A pseudospin-7/2 Bose gas with collision energies 4, 5, 0, 4: bounds for all particle numbers

N bosons share the 8 states of a pseudospin f = 7/2, such as the lowest Landau level of a sphere with 7 vortices. With n_F the number of pairs of total spin F = 1, 3, 5, 7,
H = 4 n₁ + 5 n₃ + 4 n₇.
Bound the ground-state energy E_N for every N, and the energy per pair e = lim 2E_N/N².

Bounds are rounded outwards (lower ones down, upper ones up). Gaps and percentages come from the printed numbers.

The energy per pair is linear in the fractions x_F of pairs with each F, and any condensate bounds it from above. In one Zeeman state the x_F are squared Clebsch–Gordan coefficients, and the energies are about 4 for |7/2⟩, 2.154 for |5/2⟩, 3.277 for |3/2⟩ and 3.303 for |1/2⟩. The lowest has x = (0, 0, 6/13, 7/13). Among all superpositions of two Zeeman states, the following have the two lowest interior minima. The state √p |5/2⟩ + √(1 − p) |−3/2⟩ has at most (28/13) p² + (1406/429) (1 − p)² + 3.3720 p(1 − p), which is at most 2.048 at p = 0.773. The state √p |7/2⟩ + √(1 − p) |1/2⟩ has 4 p² + (3306/1001) (1 − p)² + (20/13) p(1 − p), which is 39132/17875 ≤ 2.190 at p = 11/25. Varying all 8 amplitudes gives e ≤ 2.048, with x ≈ (0.100, 0.026, 0.495, 0.379).

For k = 1, …, 7, the rank-k multipole's square, N + 2 Σ R_k(F) n_F with the 6j symbol R_k(F) = 8{7/2 7/2 F; 7/2 7/2 k}, isn't negative. So G_k = Σ R_k(F) x_F ≥ −1/(N − 1), which tends to 0. Minimizing over the x_F under such conditions bounds e from below. Start from e ≥ 0 at x₅ = 1, and each time impose the violated one that gains most.
1. G₂ = (85 x₁ + 5 x₃ − 55 x₅ + 49 x₇)/105 is −11/21 there. Imposing G₂ ≥ 0 gives e ≥ 1.571, at x₁ = 11/28 and x₅ = 17/28. In its place, G₁ (which was −0.048) would give 0.230 and G₃ (which was −0.013) would give 0.156.
2. G₃ = (−143 x₁ + 93 x₃ − 3 x₅ + 49 x₇)/231 is −0.251 there. Imposing G₃ ≥ 0 gives e ≥ 1.953, at x₁ = 7/60, x₅ = 133/260 and x₇ = 29/78. In its place, G₁ (which was −0.40) would give 1.846 and G₆ (which was −0.056) would give 1.835.
All 7 now hold. As Σ x_F = 1,
4 x₁ + 5 x₃ + 4 x₇ = 127/65 + (48/13) G₂ + (99/65) G₃ + (79/35) x₃,
so for every N, (127/65) N(N − 1) − (339/65) N ≤ 2E_N ≤ 2.048 N(N − 1).

Unrounded, the best condensate has G₁ ≈ 0.16, G₂ ≈ 7.9×10⁻⁵, G₃ ≈ 0.022, G₄ ≈ 0.27, G₅ ≈ 0.18, G₆ ≈ 0.042, G₇ ≈ 0.092. With its energy rounded up to 2.048, the excess of 0.095 over 1.953 comes from the certificate's terms (multiplier times value in the unrounded state), led by (79/35)·0.0263 for x₃ (62%) and (99/65)·0.0224 for G₃ (36%). The other 2% is rounding and smaller terms.

Any q of the bosons have at least the q-particle ground energy, so that energy per pair also bounds e. It can be taken for the plain H, or after subtracting the best multiples of the G_k.
q | levels | e ≥, plain | e ≥, with G_k | gap | time
2 | 4 | 0.000 | 1.953 | 10% | <1 ms
3 | 10 | 1.076 | 1.953 | 10% | 0.1 s
4 | 24 | 1.404 | 1.953 | 10% | 80 ms
6 | 94 | 1.639 | 1.972 | 8.2% | 0.2 s
8 | 289 | 1.755 | 1.983 | 7.0% | 0.5 s
Gaps are shares of 107/36 − 2.048, the gain over the mean pair energy. So 1.983 ≤ e ≤ 2.048, with the lower bound from the row q = 8, whose own certificate isn't printed. With the energy capped at that upper bound, the linear program proves that the optimal condensate has 0.048 ≤ x₁ ≤ 0.130 and a spin per boson, √(15.75 G₁), of 1.16 to 2.15.

At finite N, the bounds on E_N are:
N | ≥ (same certificate) | ≥ (linear program at this N) | ≤ (diagonalization) | ≤ (condensate)
6 | 13.6 | 15.2 | 24.6 | 30.8
8 | 33.8 | 35.0 | 49.2 | 57.4
9 | 46.8 | 47.7 | 64.7 | 73.8
12 | 97.6 | 97.6 | 123.1 | 135.2
16 | 192.7 | 192.7 | 229.4 | 245.8